Sturmian bounds for H₆⁵⁺ as a piece of the face-centred cubic lattice

Nuclei 1–6, each of charge 1, are fixed at (0,1,1), (1,0,1), (1,1,0), (1,1,2), (2,1,1) and (3,2,1), in units of 1.5/√2. An electron in ℝ³, at distances r₁, …, r₆ from them, has H = −½Δ − 1/r₁ − … − 1/r₆ in atomic units. We enclose its ground energy E.

Bounds are rounded outwards (lower ones down, upper ones up), and the ratios Mv/v up for E's lower bound and down for its upper one. Gaps and percentages of −E come from the printed bounds.

The point group Cs makes the sites within {3,4} equivalent. The table gives the distances Rᵢⱼ, the potential of the other charges Zⱼ, and ⟨H⟩ (rounded up) in each nucleus's own 1s orbital. Distances, overlaps and matrices are shown rounded, but used unrounded.
site | to 1 | to 2 | to 3 | to 4 | to 5 | to 6 | Σ Zⱼ/Rᵢⱼ | 1s energy
1 | 0 | 1.5 | 1.5 | 1.5 | 2.12 | 3.35 | 2.77 | −2.99
2 | 1.5 | 0 | 1.5 | 1.5 | 1.5 | 3 | 3.00 | −3.16
3 | 1.5 | 1.5 | 0 | 2.12 | 1.5 | 2.60 | 2.86 | −3.07
5 | 2.12 | 1.5 | 1.5 | 1.5 | 0 | 1.5 | 3.14 | −3.28
6 | 3.35 | 3 | 2.60 | 2.60 | 1.5 | 0 | 2.07 | −2.46
Site 5 gives E ≤ −3.28, and merging all 6 units of charge gives E ≥ −18.

In the inner product of −½Δ + k²/2, k/rᵢ = Σₙ Pᵢₙ/n, where Pᵢₙ projects on the n² Sturmians of shell n about site i (hydrogen orbitals, all with exponent k). So H ≥ −k²/2 exactly when K = Σ ZᵢPᵢₙ/n is at most k (Birman–Schwinger). Past shell N, replacing 1/n by 1/(N+1) raises K and gives a lower bound on E, while replacing it by 0 gives an upper bound. As Σₙ Pᵢₙ = 1, either leaves a finite matrix.

For N = 1, K ≤ 3 + ½Σ ZᵢPᵢ₁, and that sum's nonzero eigenvalues are those of Mᵢⱼ = S(Rᵢⱼ)Zⱼ, with the overlap S(R) = (1+kR)e^(−kR). For a positive v, the top one lies between the least and greatest (Mv)ᵢ/vᵢ (Collatz–Wielandt). At k = 3.6, S(1.5) = 0.029, S(2.12) = 0.0042, S(2.60) = 0.00090 and the rest are under 0.0005. Here are M, with its columns summed over equivalent sites, and a v:
M | 1 | 2 | 3,4 | 5 | 6 | v | Mv/v
1 | 1 | 0.029 | 0.058 | 0.004 | <0.001 | 1 | 1.091
2 | 0.029 | 1 | 0.058 | 0.029 | <0.001 | 1 | 1.116
3 | 0.029 | 0.029 | 1.004 | 0.029 | 0.001 | 1 | 1.092
5 | 0.004 | 0.029 | 0.058 | 1 | 0.029 | 1 | 1.120
6 | <0.001 | <0.001 | 0.002 | 0.029 | 1 | 1 | 1.032
So K ≤ 3 + 1.120/2 ≤ 3.6, and E ≥ −6.48.
For the upper bound, K ≥ Σ ZᵢPᵢ₁. At k = 1.85, S(1.5) = 0.235, S(2.12) = 0.097, S(2.60) = 0.047, S(3) = 0.025 and S(3.35) = 0.015. Here are M, with its columns summed over equivalent sites, and a v:
M | 1 | 2 | 3,4 | 5 | 6 | v | Mv/v
1 | 1 | 0.235 | 0.471 | 0.097 | 0.015 | 16 | 1.895
2 | 0.235 | 1 | 0.471 | 0.235 | 0.025 | 19 | 1.851
3 | 0.235 | 0.235 | 1.097 | 0.235 | 0.047 | 17 | 1.850
5 | 0.097 | 0.235 | 0.471 | 1 | 0.235 | 18 | 1.871
6 | 0.015 | 0.025 | 0.095 | 0.235 | 1 | 7 | 1.938
So K reaches 1.850 ≥ 1.85, and E ≤ −1.71125.

More shells, with k tuned, give these bounds in interval arithmetic. Only functions invariant under Cs are needed, as the ground state is positive.
N | functions | tail 6/(N+1) | lower | upper | gap/(−E) | time
1 | 5 | 3 | −6.31 | −1.72 | 118% | 20 ms
2 | 21 | 2 | −4.33 | −2.77 | 40% | 20 ms
3 | 54 | 3/2 | −4.01 | −3.48 | 14% | 20 ms
4 | 110 | 6/5 | −3.94 | −3.75 | 4.9% | 30 ms
6 | 315 | 6/7 | −3.911 | −3.880 | 0.80% | 70 ms
8 | 684 | 2/3 | −3.905 | −3.893 | 0.31% | 0.3 s
11 | 1650 | 1/2 | −3.9025 | −3.8975 | 0.13% | 2.0 s
From N = 6 to 11 the gap falls like N^−3.0. The upper bound passes site 5's −3.28 by N = 3. An uncertified Ritz calculation in 294 Gaussians gives −3.9006.

A cut only misprices the weight beyond it. Here, uncertified, are the N = 11 trial state's weights ⟨Pᵢₙ⟩ in percent, the Gaussians' ⟨1/rᵢ⟩ = −∂E/∂Zᵢ, and the same derivative of the N = 2 lower bound.
site | n=1 | 2 | 3 | 4 | 5 | 6 | n>6 | ⟨1/rᵢ⟩ | at N=2
1 | 13.6 | 31.3 | 36.1 | 14.6 | 1.9 | 0.9 | 1.6 | 0.792 | 1.07
2 | 24.3 | 40.5 | 28.7 | 4.3 | 0.8 | 0.4 | 1.0 | 0.964 | 1.24
3 | 16.9 | 34.7 | 34.7 | 10.8 | 1.0 | 0.6 | 1.3 | 0.850 | 1.09
5 | 24.9 | 36.4 | 28.8 | 7.6 | 0.7 | 0.5 | 1.1 | 0.954 | 1.13
6 | 0.9 | 5.0 | 17.8 | 31.7 | 27.6 | 11.1 | 5.9 | 0.439 | 0.748
So ⟨−½Δ⟩ ≈ −3.901 + 0.792 + 0.964 + 2×0.850 + 0.954 + 0.439 ≈ 0.95. Cutting only some sites from 8 shells to 2 drops the lower bound from −3.905 to −4.091 for {6} (4.8% of −E), −3.966 for {3,4} (1.6%), −3.947 for {1} (1.1%), −3.928 for {5} (0.59%) and −3.922 for {2} (0.44%).

Taking one nucleus away, with the others fixed, releases its repulsion less the rise in E:
removed | N | new E | repulsion lost | net energy released
1 | 10 | [−3.2184, −3.2128] | [2.7695, 2.7696] | [2.079, 2.091]
2 | 10 | [−3.0811, −3.0751] | 3 | [2.172, 2.184]
3 | 8 | [−3.171, −3.159] | [2.8563, 2.8564] | [2.112, 2.130]
5 | 10 | [−3.1086, −3.1019] | [3.1380, 3.1381] | [2.337, 2.350]
6 | 16 | [−3.4842, −3.4830] | [2.0679, 2.0680] | [1.6484, 1.6547]
Losing nucleus 5 provably releases most among these.